Enclosing the natural occupation numbers of benzamide

Benzamide, C₇H₇NO, has the SMILES NC(=O)c1ccccc1, whose order numbers its heavy atoms. It is held planar, with these (y, z) in Å: N1 (−0.93, −2.65), C2 (0.25, −1.95), O3 (1.33, −2.54), C4 (0.16, −0.45), C5 (−1.03, 0.28), C6 (−1.01, 1.68), C7 (0.21, 2.36), C8 (1.41, 1.64), C9 (1.38, 0.24), H on N1 (−0.87, −3.66), H on N1 (−1.84, −2.22). The other hydrogens lie on the outer bisectors, with C–H = 1.09 Å. Ĥ is the Coulomb Hamiltonian of 8 of its 10 valence π electrons (56 electrons in all are frozen) in 8 orbitals: π₂² π₃² π₄² π₅² of Hartree–Fock (RHF) in 6-31G, and the 4 virtual π combinations closest to the STO-3G space. Its rounded integrals define a finite-basis problem, not the continuum one. Energies are in mEh, with totals counted from E(RHF) = −398.332 Eh. The Fock levels are π₂ −506, π₃ −407 (59% on N1), π₄ −352, π₅ −345 (32% each on C6 and C9), π₆ 167 (21% on C7), π₇ 220, π₈ 308 (37% on C2) and π₉ 458 (21% on C4). Percentages are uncertified weights of orbitals on atoms and, below, of vectors in excitations i → a of the RHF determinant (only the largest are listed).

ψ is the lowest of 1764 ¹A′ states (in Cs), and n₁ ≥ … ≥ n₈ are the eigenvalues of its spin-summed one-electron density matrix. Given sharp floors L under its energy and β under the next level, bound them from the energies E and occupations of trial states φ: configuration interaction with at most a given number of unpaired electrons, the seniority. Bounds are rounded outwards. Widths are taken from the printed bounds; other table entries, intermediate steps and diagnostics use unrounded values.

As an exception, sums of occupations come from their rounded bounds. The margin (±) from Weyl's inequality is rounded up.

The second ¹A′ level (35% π₅ → π₆), rounded down, is β = 159. A verified Cholesky factorization of Ĥ − β plus a rank-one term proves that only ψ lies below it (this step needs the whole matrix, and is not timed below). A converged Temple bound gives L ≈ −75.6261. By Eckart, the angle between φ and ψ has sin²θ ≤ (E − L)/(β − L). Half of any orbital's occupation is a probability, sin²α, and no measurement separates two states by more than their angle, so α moves by at most θ. By min–max this holds for each n_k.

Seniority 4 lies 0.57178 above L, so θ ≤ arcsin √(0.57178/234.626) ≈ 0.04939. Its n₅ = 0.0780 has α = 0.1988, so ψ's lies between 2 sin²(0.1988 − θ) and 2 sin²(0.1988 + θ), in [0.044, 0.121]. Its n₄ = 1.9215 has α = 1.3713, so ψ's lies between 2 sin²(1.3713 − θ) and 2 sin²(1.3713 + θ), in [1.878, 1.956]. Weyl's inequality with the trace distance gives only n₅ = 0.0780 ± 0.0988, which does not even prove it positive. The last column divides by the uncertified true n₅ = 0.0796.
φ | dimension | ms to find φ | E − L | θ ≤ | true θ (uncertified) | n₄ of φ | of ψ | n₅ of φ | of ψ | width/n₅
RHF | 1 | <0.1 | 75.6 | 0.604 | 0.33 | 2 | [1.355, 2] | 0 | [0, 0.645] | 8.1
seniority 0 | 70 | 0.4 | 51.4 | 0.487 | 0.27 | 1.9745 | [1.362, 2] | 0.0276 | [0, 0.647] | 8.1
seniority 2 | 630 | 21 | 37.4 | 0.411 | 0.22 | 1.9624 | [1.456, 2] | 0.0356 | [0, 0.537] | 6.7
seniority 4 | 1470 | 300 | 0.572 | 0.0494 | 0.018 | 1.9215 | [1.878, 1.956] | 0.0780 | [0.044, 0.121] | 0.97
seniority 6 | 1750 | 480 | 0.0243 | 0.0102 | 0.0036 | 1.9200 | [1.911, 1.928] | 0.0795 | [0.071, 0.088] | 0.21

With seniority 6's θ ≤ 0.0102:
occupation | φ's natural orbital | in φ | α | in ψ
n₁ | 77% π₃ | 1.9802 | 1.4712 | [1.9759, 1.9841]
n₂ | 76% π₂ | 1.9661 | 1.4403 | [1.960, 1.972]
n₃ | 79% π₄ | 1.9234 | 1.3738 | [1.915, 1.932]
n₄ | 80% π₅ | 1.9200 | 1.3694 | [1.911, 1.928]
n₅ | 74% π₇ | 0.0795 | 0.2008 | [0.071, 0.088]
n₆ | 59% π₆ | 0.0784 | 0.1993 | [0.070, 0.087]
n₇ | 45% π₉ | 0.0319 | 0.1266 | [0.026, 0.038]
n₈ | 55% π₉ | 0.0204 | 0.1012 | [0.0165, 0.0248]

The weak occupations, from n₅ on, add up to [0.183, 0.238], while 8 less the others gives [0.183, 0.239]. Between 0.02 and 1.98, a common rule for choosing active orbitals, lie n₂ to n₇, and n₁ and n₈ remain undecided. Lowering L by 0.1 would widen n₅ to [0.062, 0.099], by 1 to [0.036, 0.139] and by 10 to [0, 0.310].